Rydberg blockade on a 15-site patch of the Lieb lattice, at detuning Δ = 2

15 atoms sit on a square grid of spacing 1 (dots are empty):
  1  2  3  4  5  6  7
  .  .  .  8  .  .  .
  9 10 11 12 13 14 15
A radius of 1.6 blockades 18 pairs: 1–2, 2–3, 3–4, 3–8, 4–5, 4–8, 5–6, 5–8, 6–7, 8–11, 8–12, 8–13, 9–10, 10–11, 11–12, 12–13, 13–14, 14–15. No such pair may be doubly excited. In units of half the Rabi frequency, H = −Σ σˣᵢ − Δk on the allowed configurations, where k counts excited atoms and Δ = 2. Bound the lowest energy E₀.

Bounds, including those on Hψ/ψ, ⟨k⟩ and the cliques' levels, are rounded outwards (lower ones down, upper ones up). Widths come from the printed bounds.

Keeping the blockade only inside the cliques {1,2}, {3,4}, {5}, {6,7}, {8,11,12}, {9,10}, {13}, {14,15} enlarges the space, which can only lower the energy. Each clique is then a superatom whose drive grows as √size, with lowest level −(2 + √(4 + 4×3))/2 = −3, −(2 + √(4 + 4×2))/2 > −2.733 and −(2 + √(4 + 4×1))/2 > −2.415, so E₀ ≥ −3 − 5×2.733 − 2×2.415 = −21.495.

Off-diagonal elements are ≤ 0, so E₀ ≥ min Hψ/ψ for any ψ > 0 (Barta). The N(k) configurations with k excitations leave at most F(k) atoms free to be excited. Take ψ = 1.43ᵏ. Then Hψ/ψ (last column) is lowest for an excited set that leaves the most free:
k | N | such a set | its free atoms | F | −k/1.43 − 2k − 1.43F ≥
0 | 1 | {} | {1…15} | 15 | −21.45
1 | 15 | {1} | {3…15} | 13 | −21.29
2 | 87 | {1,7} | {3,4,5,8…15} | 11 | −21.13
3 | 254 | {1,7,9} | {3,4,5,8,11…15} | 9 | −20.97
4 | 399 | {1,3,5,7} | {9…15} | 7 | −20.81
5 | 330 | {1,3,5,7,9} | {11…15} | 5 | −20.65
6 | 130 | {1,3,5,7,9,11} | {13,14,15} | 3 | −20.49
7 | 20 | {1,3,5,7,9,11,13} | {15} | 1 | −20.33
8 | 1 | {1,3,5,7,9,11,13,15} | {} | 0 | −21.6
So this ψ gives E₀ ≥ −21.60. From above, ψ = 3.1ᵏ weights the rows by N×9.61ᵏ, mostly k = 5 (7.6%), k = 6 (28.7%), k = 7 (42.4%) and k = 8 (20.4%). The unrounded weights give ⟨k⟩ ≥ 6.734, so E₀ ≤ −(2 + 2/3.1)⟨k⟩ ≤ −17.81.

Now let ψ be any function of k. Barta gives E₀ ≥ −20.61 if every ratio r(k) = ψ(k+1)/ψ(k) has F(k)r(k) ≤ 20.61 − 2k − k/r(k−1). Rounding each down:
  r(0) = 20.61/15 → 1.374
  r(1) = (20.61 − 2 − 1/1.374)/13 → 1.375
  r(2) = (20.61 − 4 − 2/1.375)/11 → 1.377
  r(3) = (20.61 − 6 − 3/1.377)/9 → 1.381
  r(4) = (20.61 − 8 − 4/1.381)/7 → 1.387
  r(5) = (20.61 − 10 − 5/1.387)/5 → 1.401
  r(6) = (20.61 − 12 − 6/1.401)/3 → 1.442
  r(7) = (20.61 − 14 − 7/1.442)/1 → 1.755
and finally 20.61 − 16 − 8/1.755 ≈ 0.052 ≥ 0. This is a tridiagonal eigenproblem with squared off-diagonals (k+1)F(k) = 15, 26, 33, 36, 35, 30, 21, 8. Rayleigh's upper bound replaces F(k) by its mean (k+1)N(k+1)/N(k), giving 15, 2²×87/15 ≈ 23.2, 3²×254/87 ≈ 26.3, 4²×399/254 ≈ 25.1, 5²×330/399 ≈ 20.7, 6²×130/330 ≈ 14.2, 7²×20/130 ≈ 7.54, 8²×1/20 ≈ 3.20.

Or each excited atom brings its own factor:
atoms | neighbours | factor | true occupation ≈
1, 7, 9, 15 | 1: {2} | 1.94 | 0.84
2, 6, 10, 14 | 2: {1,3} | 0.75 | 0.004
3, 5, 11, 13 | 3: {2,4,8} | 1.94 | 0.84
4, 12 | 4: {3,5,8} | 0.72 | 0.004
8 | 8: {3,4,5,11,12,13} | 0.21 | <0.0001
Of the 1237 configurations, none is worse than the first of these three:
  none excited, all free: −8×1.94 − 4×0.75 − 2×0.72 − 0.21 ≥ −20.170
  {1,3,5,7,9,11,13,15} excited, none free: −16 − 8/1.94 ≥ −20.124
  {1,3,5,7,10,12,14} excited, none free: −14 − 4/1.94 − 2/0.75 − 1/0.72 ≥ −20.118
So E₀ ≥ −20.170, against −21.60 with one factor.

Barta's and Rayleigh's bounds, each optimized separately, with parameters counted after symmetry and widths relative to the 3.367 that driving provably gains below −16:
  ψ(k), from the two tridiagonal eigenvalues (8 parameters): [−20.6034, −17.9653], 78%
  a factor per excited atom (5 parameters): [−20.1310, −19.3635], 23%
  × a function of k (12 parameters): [−19.8241, −19.3640], 14%
  × a factor per free atom (16 parameters, 0.2 s): [−19.3900, −19.3668], 0.69%
  × pair factors at distance 2 in the blockade graph (20 parameters, 0.2 s): [−19.3877, −19.3668], 0.62%
  eigenvector (all 1237 configurations): [−19.3671, −19.3670]

Elsewhere ψ(k) gives [−3.38, −3.19] at Δ = −4, [−10.61, −8.87] at Δ = 0 and [−160.41, −160.16] at Δ = 20. For large Δ the ends approach −8Δ − 8/Δ and −8Δ − 3.20/Δ.